Do 5dπ and 5gσ cross in BHe⁶⁺?

An electron in ℝ³ has H = −½Δ − 5/r_A − 2/r_B in atomic units, with A and B fixed R apart. In ξ = (r_A+r_B)/R and η = (r_B−r_A)/R, the level 5dπ has axial angular momentum m = 1, 2 nodes in ξ and one node in η, and 5gσ has m = 0, no node in ξ and 4 nodes in η (the names are those of the united atom). Are their energies E(R) ever equal?

Bounds are rounded outwards (lower ones down, upper ones up). The column "apart by at least" and the percentage come from the printed bounds.

5dπ starts from charge 7's 5d as −49/50 − 0.03733R². 4pπ and 5dπ never cross, so at large R they end at −25/32 (n = 4 on A) and −1/2 (n = 5 on A), 5dπ with parabolic numbers n₁ = 2, n₂ = 1. There it is about −1/2 − 2/R + 3/R².
5gσ starts from charge 7's 5g as −49/50 − 0.01131R². 1sσ, 2pσ, 3dσ, 4fσ and 5gσ never cross, so at large R they end at −25/2 (n = 1 on A), −25/8 (n = 2 on A), −2 (n = 1 on B), −25/18 (n = 3 on A) and −25/32 (n = 4 on A), 5gσ with parabolic numbers n₁ = 0, n₂ = 3. There it is about −25/32 − 2/R − 36/(5R²).
These series put 5dπ lower at small R and 5gσ lower at large R.

With E = −2p²/R², 2r_Ar_B(H−E) is the sum of X = −∂(ξ²−1)∂ + m²/(ξ²−1) + p²(ξ²−1) − 7Rξ on ξ > 1 and Y = −∂(1−η²)∂ + m²/(1−η²) + p²(1−η²) − 3Rη on |η| < 1. 5dπ pairs X's third eigenvalue α with Y's second β, and 5gσ the lowest with the fifth. As α + β grows with p and vanishes at the level, a level is above a trial energy exactly when its α + β > 0 there. On Laguerre and Legendre series, X and Y are diagonal plus a sum of squares. Dropping the squares beyond a cut gives exact floors under α and β, and zeroing the coefficients beyond it gives ceilings.
At R = 0.7 and p = 0.492, 5dπ has α ≤ −6.197 and β ≤ 6.190, so α + β ≤ −0.007; 5gσ has α ≥ −20.10 and β ≥ 20.14, so α + β ≥ 0.04. So 5dπ < −2(0.492/0.7)² < 5gσ.
At R = 1 and p = 0.703, 5dπ has α ≥ −6.35 and β ≥ 6.38, so α + β ≥ 0.03; 5gσ has α ≤ −20.37 and β ≤ 20.31, so α + β ≤ −0.06. So 5gσ < −2(0.703/1)² < 5dπ.
Hence they cross between 0.7 and 1. At 1, cuts at N Laguerre and L Legendre terms give:
N | L | 5gσ | 5dπ | apart by at least | time
4 | 6 | [−1.01, −0.98] | [−1.26, −0.97] | overlap | 10 ms
5 | 6 | [−1.01, −0.99] | [−1.13, −0.98] | overlap | 10 ms
6 | 6 | [−1.001, −0.991] | [−1.020, −0.985] | overlap | 10 ms
7 | 6 | [−1.0001, −0.9914] | [−0.9860, −0.9859] | 0.0054 | 10 ms
7 | 8 | [−0.99171, −0.99170] | [−0.98593, −0.98591] | 0.00577 | 10 ms

Bisecting [0.7, 1], with cuts that enclose each level to 1/30 of their difference before rounding:
R | 5dπ | 5gσ | lower | N, L (each the larger of the two levels')
0.8 | [−0.9887, −0.9886] | [−0.9874, −0.9873] | 5dπ | 8, 8
0.9 | [−0.9878, −0.9877] | [−0.9895, −0.9894] | 5gσ | 7, 8
0.85 | [−0.988278, −0.988276] | [−0.988377, −0.988375] | 5gσ | 8, 8
0.82 | [−0.98852, −0.98850] | [−0.98779, −0.98778] | 5dπ | 8, 8
0.84 | [−0.98837, −0.98836] | [−0.98818, −0.98817] | 5dπ | 8, 8
0.845 | [−0.988322, −0.988320] | [−0.988276, −0.988275] | 5dπ | 8, 8
0.848 | [−0.988296, −0.988294] | [−0.988337, −0.988335] | 5gσ | 8, 8
0.846 | [−0.988313, −0.988312] | [−0.988296, −0.988295] | 5dπ | 9, 9
A crossing lies in [0.846, 0.848], a range of 0.24%. The product RE falls as R grows, by the virial theorem, so the energy there is between 0.848×(−0.9883)/0.846 ≥ −0.9907 and 0.846×(−0.98831)/0.848 ≤ −0.9859, using long cuts for 5dπ's floor at 0.848 and its ceiling at 0.846.

There, uncertified, 5dπ has kinetic energy 0.981, ⟨ξ⟩ = 4.61 and ⟨η⟩ = −0.05 in its eigenfunctions of X and Y, and 5gσ has 1.005, 7.51 and −0.03, so the slopes differ by 0.024/0.846 ≈ 0.028.

Since RE falls, on a stretch [x, y] the difference 5dπ − 5gσ is at least (y × 5dπ's floor at y − x × 5gσ's ceiling at x)/y:
on [1.87, 2], (1.87×1.025 − 2×0.937)/2 ≥ 0.0213;
on [1.77, 1.87], (1.77×1.019 − 1.87×0.945)/1.87 ≥ 0.0195;
on [1.682, 1.77], (1.682×1.015 − 1.77×0.951)/1.77 ≥ 0.0135;
on [1.609, 1.682], (1.609×1.012 − 1.682×0.956)/1.682 ≥ 0.0120;
on [1.547, 1.609], (1.547×1.009 − 1.609×0.96)/1.609 ≥ 0.0101;
on [1.494, 1.547], (1.494×1.007 − 1.547×0.964)/1.547 ≥ 0.00850;
on [1.449, 1.494], (1.449×1.005 − 1.494×0.967)/1.494 ≥ 0.00772;
on [1, 1.0032], (1×0.9917 − 1.0032×0.9859)/1.0032 ≥ 0.00263.
With 32 more such stretches, not shown, that excludes a crossing from 1 to 2.